Thermal correlation of the spin-½ XY antiferromagnet in a field on the square lattice with two types of bond at T = 8

The infinite square lattice has a site at each integer (x,y). Sites that differ by (1,0) share a bond of type 1, and those that differ by (0,1) share a bond of type 2. Each site has Pauli matrices X, Y, Z, and H is the sum of XᵢXⱼ + YᵢYⱼ over bonds of type 1, (1/2) XᵢXⱼ + (1/2) YᵢYⱼ over bonds of type 2 and −3 Zᵢ over sites. Bound ⟨X₁X₂⟩, where spin 1 is on the site at (0,0) and spin 2 is on the site at (1,0), in any equilibrium state at temperature T = 8 that has all of H's symmetries.

Bounds are rounded outwards (lower ones down, upper ones up), unless marked "about". Gaps come from the printed numbers.

In equilibrium no local operator a can lower the free energy, which gives the energy–entropy balance ⟨a†[H,a]⟩/T ≥ ⟨a†a⟩ ln(⟨a†a⟩/⟨aa†⟩). The right side is convex, and so at least its tangent (1 + t)⟨a†a⟩ − c⟨aa†⟩ whenever c ≥ eᵗ.

Number the nearby sites 3 = (−1,0), 4 = (0,1), 5 = (0,−1), 6 = (2,0), 7 = (1,1), 8 = (1,−1). Then [H, X₁] = −2iZ₁Y₂ − 2iZ₁Y₃ − iZ₁Y₄ − iZ₁Y₅ − 6iY₁ and [H, Z₁] = −2iY₁X₂ − 2iY₁X₃ + 2iX₁Y₂ + 2iX₁Y₃ − iY₁X₄ − iY₁X₅ + iX₁Y₄ + iX₁Y₅, and so on. Symmetry, with complex conjugation, reduces the averages needed below to m₁ = ⟨X₁X₂⟩, m₂ = ⟨Z₁Z₂⟩, m₃ = ⟨X₁X₄⟩, m₄ = ⟨X₂X₃⟩ and m₅ = ⟨X₂X₄⟩. Each inequality is scaled to whole numbers.

For a lower bound:
a = X₂ − X₁Z₂ − iY₁ + iZ₁Y₂ has ⟨a†a⟩ = 4 − 4m₂, ⟨aa†⟩ = 4 + 4m₂ and ⟨a†[H,a]⟩ = 16m₁ − 16m₃, and with t = 1/4, c = 9/7 gives 1 + 14m₁ + 71m₂ − 14m₃ ≥ 0.
a = Z₂ − iX₁Y₂ + iY₁X₂ − Z₁ has ⟨a†a⟩ = 4 − 8m₁ − 4m₂, ⟨aa†⟩ = 4 + 8m₁ − 4m₂ and ⟨a†[H,a]⟩ = 16 − 48m₁ − 16m₂ − 16m₃ + 16m₄ + 16m₅, and with t = 3/2, c = 9/2 gives 5 + 25m₁ − 5m₂ − m₃ + m₄ + m₅ ≥ 0.
The positive operator (1 − X₂X₄)(1 + X₁X₄) gives 1 − m₁ + m₃ − m₅ ≥ 0.
Added with weights 1, 14, 14, these make 85 + 350m₁ + m₂ − 14m₃ + 14m₄ ≥ 0. As no m exceeds 1 in size, m₁ ≥ −57/175, about −0.326.

For an upper bound:
a = X₁X₂ + Y₁Y₂ + Z₁Z₂ has ⟨a†a⟩ = 3 − 4m₁ − 2m₂, ⟨aa†⟩ = 3 − 4m₁ − 2m₂ and ⟨a†[H,a]⟩ = −16m₁ − 16m₃ + 16m₄ + 16m₅, and with t = 0, c = 1 gives −m₁ − m₃ + m₄ + m₅ ≥ 0.
a = Z₂ + iX₁Y₂ − iY₁X₂ − Z₁ has ⟨a†a⟩ = 4 + 8m₁ − 4m₂, ⟨aa†⟩ = 4 − 8m₁ − 4m₂ and ⟨a†[H,a]⟩ = −16 − 48m₁ + 16m₂ − 16m₃ − 16m₄ − 16m₅, and with t = 1/2, c = 5/3 gives −2 − 47m₁ + 2m₂ − 3m₃ − 3m₄ − 3m₅ ≥ 0.
Added with weights 3, 1, these make −2 − 50m₁ + 2m₂ − 6m₃ ≥ 0. As no m exceeds 1 in size, m₁ ≤ 3/25, about 0.120.

Imposing this for every a on k connected sites, at 12 equally spaced t up to ±1.1, with stationarity and positive density matrices on k + 1 sites, is a semidefinite program. Gaps are relative to the size of the last interval's midpoint, −0.112.
k | shapes of k sites | unknown averages | m₁ ≥ | m₁ ≤ | gap | time
1 | 1 | 5 | −1.000 | 0.324 | 1182% | 0.08 s
2 | 2 | 21 | −0.170 | −0.064 | 95% | 0.2 s
3 | 3 | 141 | −0.140 | −0.084 | 50% | 4 s

At k = 3, the range is [−0.708, 0.708] without the balance inequalities, [−0.318, −0.074] with only the negative t, [−0.145, −0.068] with only the positive t, and [−0.143, −0.081] with four t up to ±0.9. Leaving out stationarity changes neither end by as much as 0.001. At other temperatures, with the t spaced to suit, it is [−0.033, −0.029] at T = 32, [−0.068, −0.053] at T = 16, [−0.261, −0.092] at T = 4 and [−0.362, −0.059] at T = 2.